Temple and Schur bounds for Fe₃ as a sulfide-bridged linear trimer

Site 1 is Fe³⁺ (s = 5/2); sites 2, 3 are Fe²⁺ (s = 2). H = Σ J Sᵢ·Sⱼ over 3 bonds (model values, cm⁻¹):
J = 200 on 1–2
J = 180 on 2–3
J = 100 on 1–3
Bound E(S), the lowest energy of total spin S, and find the ground state's spin.

Bounds are rounded outwards (lower ones down, upper ones up), and the squared elements w and the terms of Schur's sum are rounded up. Errors and differences come from the printed numbers.

With S(…) summing spins, H is H₀ = 100 S₁·S₃ + 200 S(1,3)·S₂ plus V = −20 S₂·S₃. If S(1,3) has spin a, H₀ has Kambe's levels ε = −50 a(a+1) + 100 S(S+1) − 1337.5. Also −20 S₂·S₃ ≥ −20×2×2 = −80.

By Weyl, a sector's nth level is at least its nth ε − 80; ρ is this bound for n = 2. Its first Kambe state has ⟨H⟩ = η ≥ E, where each bond of V adds J × projection factors × the dot product of the groups it joins. V's squared elements w to other states follow from 6j symbols, and only nonzero ones are listed. Temple gives E ≥ η − Σw/(ρ − η) if η < ρ. The Schur complement gives E ≥ L if L < ρ and Σ w/(ε − 80 − L) ≤ η − L.

S = 3/2, 4 multiplets: a = 7/2 at ε = −1750, 5/2 at −1400, 3/2 at −1150, 1/2 at −1000.
  η = −1750 − 20×(26/63)×(−9) = −11730/7, between −1675.7143 and −1675.7142, and ρ = −1480.
  To a = 5/2 at −1400: w = 20²×108/49 < 881.64
  Temple: E ≥ −1675.7143 − 881.64/195.7142 ≥ −1680.22.
  Schur: L = −1680.12 works, as 881.64/200.12 ≤ 4.4056 ≤ 4.4057.

S = 1/2, 2 multiplets: a = 5/2 at ε = −1700, 3/2 at −1450.
  η = −1700 − 20×(12/35)×(−7) = −1652, and ρ = −1530.
  To a = 3/2 at −1450: w = 20²×36/25 = 576
  Temple: E ≥ −1652 − 576/122 ≥ −1656.73.
  Schur: L = −1656.56 works, as 576/126.56 ≤ 4.552 ≤ 4.56.

S = 5/2, 5 multiplets: a = 9/2 at ε = −1700, 7/2 at −1250, 5/2 at −900, 3/2 at −650, …
  η = −1700 − 20×(4/9)×(−11) = −14420/9, between −1602.223 and −1602.222, and ρ = −1330.
  To a = 7/2 at −1250: w = 20²×125/81 < 617.3
  Temple: E ≥ −1602.223 − 617.3/272.222 ≥ −1604.50.
  Schur: L = −1604.48 works, as 617.3/274.48 ≤ 2.249 ≤ 2.257.

Diagonalization certifies −1678.5359 ≤ E(3/2) ≤ −1678.5358. Errors from that upper end, relative to η − E ≈ −1675.7142 + 1678.5358 = 2.8216, with Schur and Ritz keeping the lowest Kambe states exactly:
  Weyl: ≥ −1830 (5368%)
  Temple: ≥ −1680.22 (60%)
  1 state: ≥ −1680.12 (56%), ≤ −1675.7142 (100%)
  2 states: ≥ −1678.5422 (0.23%), ≤ −1678.502 (1.2%)
  3 states: ≥ −1678.5359 (<0.01%), ≤ −1678.5355 (0.011%)
With the true second level, about −1368.66, in place of ρ, Temple's formula would give −1675.7142 − 881.64/307.0542 ≈ −1678.585, an error of 1.7%.

For other spins Weyl gives E(7/2) ≥ −1080 from a = 9/2, E(9/2) ≥ −180 from a = 9/2, E(11/2) ≥ 920 from a = 9/2, and no less for the rest. So S = 3/2 is lowest, by between −1656.56 + 1678.5358 = 21.9758 and −1652 + 1678.5359 = 26.5359 cm⁻¹.